12 bosons with Coulomb and linear forces in 3D

In the 3D continuum (ħ = 1), 12 bosons have H = Σ pᵢ²/2 + Σ (−1/rᵢⱼ + rᵢⱼ/10), with 66 pairs. Bound the lowest energy E at zero total momentum.

Final and intermediate bounds are rounded outwards (lower ones down, upper ones up), with their coefficients rounded in the safe direction. Gaps come from the printed numbers.

1. Hall and Post's identity. At zero total momentum Σ pᵢ² = Σ (pᵢ − pⱼ)²/12, so H is 1/6 of a sum over pairs of h = −∇² − 6/r + 0.6r.

2. A Coulomb envelope. Positive powers of r are convex in 1/r, so they lie above their tangents, and −∇² − g/r ≥ −g²/(2ℓ + 2)² at angular momentum ℓ.
Touching at r = 0.3, h ≥ −∇² + 0.36 − 6.054/r ≥ 0.36 − 6.054²/4 ≥ −8.803.
So E ≥ 11(−8.803) ≥ −96.84.

3. Local energies. If φu > 0 and Q = r(h − ε)(φu)/φ ≥ 0, then h ≥ ε at that angular momentum, by Barta's inequality. The polynomial u is the series solution of Q = 0, cut off and rounded down.
ε = −8.74, φ = exp(−3.3r): Q = −ru″ − (2 − 6.6r)u′ + (0.6 − 2.15r + 0.6r²)u.
Then u = 1 + 0.3r gives Q ≥ 0.01r − 0.045r² + 0.18r³ ≥ 0, as 0.045² ≤ 4·0.01·0.18.
Hence E ≥ 11(−8.74) = −96.14.

4. A trial state. With all 12 in exp(−r²/2), the relative motion has the oscillator energy 33/2, half of it kinetic, and Σ⟨1/rᵢⱼ⟩ = 66·√(2/π) ≥ 52.660 and Σ⟨rᵢⱼ⟩ = 66·2√(2/π) ≤ 105.33.

5. The upper bound. Stretching that state by t gives ⟨H⟩ ≤ 33/(4t²) − 52.66/t + 10.533t. At t = 0.31, E ≤ −80.75.

Result: −96.14 ≤ E ≤ −80.75. Relative to the trial state's kinetic energy, (33/4)/0.31² ≈ 85.8, the gaps are 18.8% (Coulomb envelope) and 17.9% (last polynomial). The pair's numerical solution, which guided each ε, would give −95.73 (uncertified).

Second case. 12 bosons have H = Σ pᵢ²/2 + Σ (−1/rᵢⱼ + rᵢⱼ/4), with 66 pairs.

1. Hall and Post's identity. At zero total momentum Σ pᵢ² = Σ (pᵢ − pⱼ)²/12, so H is 1/6 of a sum over pairs of h = −∇² − 6/r + 3r/2.

2. A Coulomb envelope.
Touching at r = 0.3, h ≥ −∇² + 0.9 − 6.135/r ≥ 0.9 − 6.135²/4 ≥ −8.510.
So E ≥ 11(−8.510) = −93.61.

3. Local energies.
ε = −8.34, φ = exp(−3.5r): Q = −ru″ − (2 − 7r)u′ + (1 − 3.91r + 1.5r²)u.
Then u = 1 + 0.5r gives Q ≥ 0.09r − 0.455r² + 0.75r³ ≥ 0, as 0.455² ≤ 4·0.09·0.75.
ε = −8.285, φ = exp(−3.9r): Q = −ru″ − (2 − 7.8r)u′ + (1.8 − 6.925r + 1.5r²)u.
Then u = 1 + 0.9r + 0.2858r² gives Q ≥ 0.0002r + 0.24042r² − 0.62917r³ + 0.4287r⁴ ≥ 0, as 0.62917² ≤ 4·0.24042·0.4287.
The first polynomial gives E ≥ 11(−8.34) = −91.74, and the last E ≥ 11(−8.285) ≥ −91.14.

4. A trial state. As in the last case.

5. The upper bound. Stretching that state by t gives ⟨H⟩ ≤ 33/(4t²) − 52.66/t + 26.333t. At t = 0.3, E ≤ −75.96.

Result: −91.14 ≤ E ≤ −75.96. Relative to the trial state's kinetic energy, (33/4)/0.3² ≈ 91.7, the gaps are 19.2% (Coulomb envelope), 17.2% (first polynomial) and 16.6% (last polynomial). The pair's numerical solution would give −90.96 (uncertified).

Third case. 12 bosons have H = Σ pᵢ²/2 + Σ (−1/rᵢⱼ + rᵢⱼ), with 66 pairs.

1. Hall and Post's identity. At zero total momentum Σ pᵢ² = Σ (pᵢ − pⱼ)²/12, so H is 1/6 of a sum over pairs of h = −∇² − 6/r + 6r.

2. A Coulomb envelope.
Touching at r = 0.3, h ≥ −∇² + 3.6 − 6.54/r ≥ 3.6 − 6.54²/4 ≥ −7.093.
So E ≥ 11(−7.093) ≥ −78.03.

3. Local energies.
ε = −6.53, φ = exp(−4r): Q = −ru″ − (2 − 8r)u′ + (2 − 9.47r + 6r²)u.
Then u = 1 + r gives Q ≥ 0.53r − 3.47r² + 6r³ ≥ 0, as 3.47² ≤ 4·0.53·6.
ε = −6.31, φ = exp(−4.7r): Q = −ru″ − (2 − 9.4r)u′ + (3.4 − 15.78r + 6r²)u.
Then u = 1 + 1.7r + 0.996r² gives Q ≥ 0.004r + 1.285r² − 5.517r³ + 5.976r⁴ ≥ 0, as 5.517² ≤ 4·1.285·5.976.
ε = −6.265, φ = exp(−5.2r): Q = −ru″ − (2 − 10.4r)u′ + (4.4 − 20.775r + 6r²)u.
Then u = 1 + 2.2r + 1.964r² + 0.8156r³ gives Q ≥ 0.001r + 0.0006r² + 1.4332r³ − 5.1601r⁴ + 4.8936r⁵ ≥ 0, as 5.1601² ≤ 4·1.4332·4.8936.
The first polynomial gives E ≥ 11(−6.53) = −71.83, and the last E ≥ 11(−6.265) ≥ −68.92.

4. A trial state. As in the last case.

5. The upper bound. Stretching that state by t gives ⟨H⟩ ≤ 33/(4t²) − 52.66/t + 105.33t. At t = 0.273, E ≤ −53.44.

Result: −68.92 ≤ E ≤ −53.44. Relative to the trial state's kinetic energy, (33/4)/0.273² ≈ 111, the gaps are 22.2% (Coulomb envelope), 16.6% (first polynomial) and 13.9% (last polynomial). The pair's numerical solution would give −68.60 (uncertified).